The low levels of an electron and 6 charges in a centred square pyramid

Centre 1 (charge 8) is at (0,0,0); centres 2–5 (charge −0.5) are at height z = 0, 2.5 from the z axis, at azimuths 0°, 90°, 180° and 270°; centre 6 (charge −0.5) is at (0,0,2.5). They are held fixed. An electron in ℝ³, at distances r₁, …, r₆ from them, has H = −½Δ − 8/r₁ + 0.5/r₂ + … + 0.5/r₆ in atomic units. Which levels lie below −2, and in what order?

Bounds are rounded outwards (lower ones down, upper ones up). Gaps come from the printed bounds.

The point group C₄v makes the sites within {2–5} equivalent. Its 5 symmetry sectors are named here by a function that belongs to each, about the centroid, (s) being the invariant one and φ the azimuth; (x,y) is 2-fold. The second level of (s) is called 2(s). One s orbital on each of the 6 sites spans 3×(s), (x,y) and (x²−y²), and the 18 p orbitals span 4×(s), 5×(x,y), (xy), 2×(x²−y²) and (sin 4φ).

Charge 8 alone has shells at −32, −8 and −32/9, and the others add 1.00 at its site. First-order perturbation theory within each shell is uncertified, and its states, described in brackets, needn't resemble the true ones. Matched to each sector's levels by rank, it puts 1(s) (1s) near −31.00, 2(s) (mostly 2p) near −7.033, 1(x,y) (2p) near −6.997, 3(s) (mostly 2s) near −6.973, 4(s) (mostly 3p) near −2.690, 2(x,y) (mostly 3d) near −2.601, 1(xy) (3d) near −2.560, 5(s) (mostly 3d) near −2.530, 3(x,y) (mostly 3p) near −2.523, 1(x²−y²) (3d) near −2.514 and 6(s) (an n = 3 hybrid) near −2.495.

By Birman–Schwinger, the levels below −(2)²/2 are as many as the eigenvalues above 2 of Σ ZᵢPᵢₙ/n, where Zᵢ is site i's charge and Pᵢₙ projects on its shell n of Sturmians (hydrogen orbitals with exponent 2) in the inner product of −½Δ + 2. Past shell N, 0 ≤ 1/n ≤ 1/(N+1). The count is largest with 1/(N+1) for the charge 8 and 0 for the negative ones, and smallest the other way round. The larger count is finite once 8/(N+1) < 2, from N = 4 on. Interval arithmetic gives these numbers of levels in each sector, and of states in all:
N | (s) | (x,y) | (xy) | (x²−y²) | others | states | time
2 | ≥3 | ≥1 | ≥0 | ≥0 | ≥0 | ≥5 | 6 ms
3 | ≥4 | ≥2 | ≥0 | ≥0 | ≥0 | ≥8 | 7 ms
4 | 6 | 3 | 1 | 1 | 0 | 14 | 40 ms
So exactly 14 states, not counting spin, lie below −2.

Moving the exponent from 2 until a count changes encloses each level E.
level | N=4 (0.1 s) | N=6 (0.2 s) | N=10 (2.8 s) | functions | last gap/(−E)
1(s) | [−32.1, −28.1] | [−32.0, −29.2] | [−32.0, −30.1] | 378 | 6%
2(s) | [−7.99, −6.11] | [−7.85, −6.57] | [−7.34, −6.88] | 378 | 7%
3(s) | [−7.91, −6.06] | [−7.38, −6.42] | [−7.16, −6.69] | 378 | 7%
4(s) | [−3.43, −2.26] | [−3.12, −2.47] | [−2.84, −2.60] | 378 | 9%
5(s) | [−3.19, −2.09] | [−2.89, −2.31] | [−2.67, −2.45] | 378 | 9%
6(s) | [−3.00, −2.02] | [−2.75, −2.21] | [−2.61, −2.35] | 378 | 11%
1(x,y) | [−7.97, −6.10] | [−7.82, −6.56] | [−7.33, −6.86] | 575 | 7%
2(x,y) | [−3.36, −2.23] | [−3.10, −2.45] | [−2.76, −2.56] | 575 | 8%
3(x,y) | [−3.08, −2.05] | [−2.78, −2.25] | [−2.69, −2.41] | 575 | 12%
1(xy) | [−3.29, −2.19] | [−3.07, −2.41] | [−2.70, −2.52] | 257 | 7%
1(x²−y²) | [−3.32, −2.12] | [−3.06, −2.36] | [−2.66, −2.48] | 312 | 7%
Of 37 pairs of levels in different sectors, these columns order 18, 18 and 18. N = 10 proves 1(s) < (2(s), 1(x,y), 3(s), not fully ordered) < (4(s), 2(x,y), 1(xy), 3(x,y), 5(s), 1(x²−y²), 6(s), not fully ordered).

The counts are also what Lehmann's method needs. If (H−λ)(H+2) is negative on the span of m independent trial functions of a sector, the top m of its counted levels lie above λ. With Ritz's upper bounds, even-tempered s, p, d and f Gaussians of that symmetry give
1(s) in [−31.0014, −30.9999], 2(s) in [−7.0345, −7.0332], 3(s) in [−6.9741, −6.9727], 4(s) in [−2.6995, −2.6947], 5(s) in [−2.5422, −2.5352] and 6(s) in [−2.5070, −2.5001] (231 functions, 11 s);
1(x,y) in [−6.99774, −6.99704], 2(x,y) in [−2.6109, −2.6062] and 3(x,y) in [−2.5309, −2.5261] (216 functions, 19 s);
1(xy) in [−2.5666, −2.5611] (71 functions, 4.5 s);
1(x²−y²) in [−2.5241, −2.5179] (133 functions, 7.3 s).
Taking the better of each pair of bounds, 1(s) < 2(s) < 1(x,y) < 3(s) < 4(s) < 2(x,y) < 1(xy) < 5(s) < 3(x,y) < 1(x²−y²) < 6(s).

The first excitation, to 2(s), costs between 23.9 and 24.0. Among the pairs of levels in different sectors that the first-order estimate orders, these bounds confirm 37 and reverse none.

With all lengths times 1.5, N = 10 gives 1(s) in [−32.1, −30.2], 2(s) in [−7.85, −7.07], 1(x,y) in [−7.84, −7.07], 3(s) in [−7.51, −6.97], 4(s) in [−3.17, −2.82], 2(x,y) in [−3.16, −2.82], 1(xy) in [−3.15, −2.81], 5(s) in [−3.06, −2.74], 3(x,y) in [−3.03, −2.70], 1(x²−y²) in [−3.15, −2.80] and 6(s) in [−3.00, −2.67]. These enclosures don't show that any pair changes order.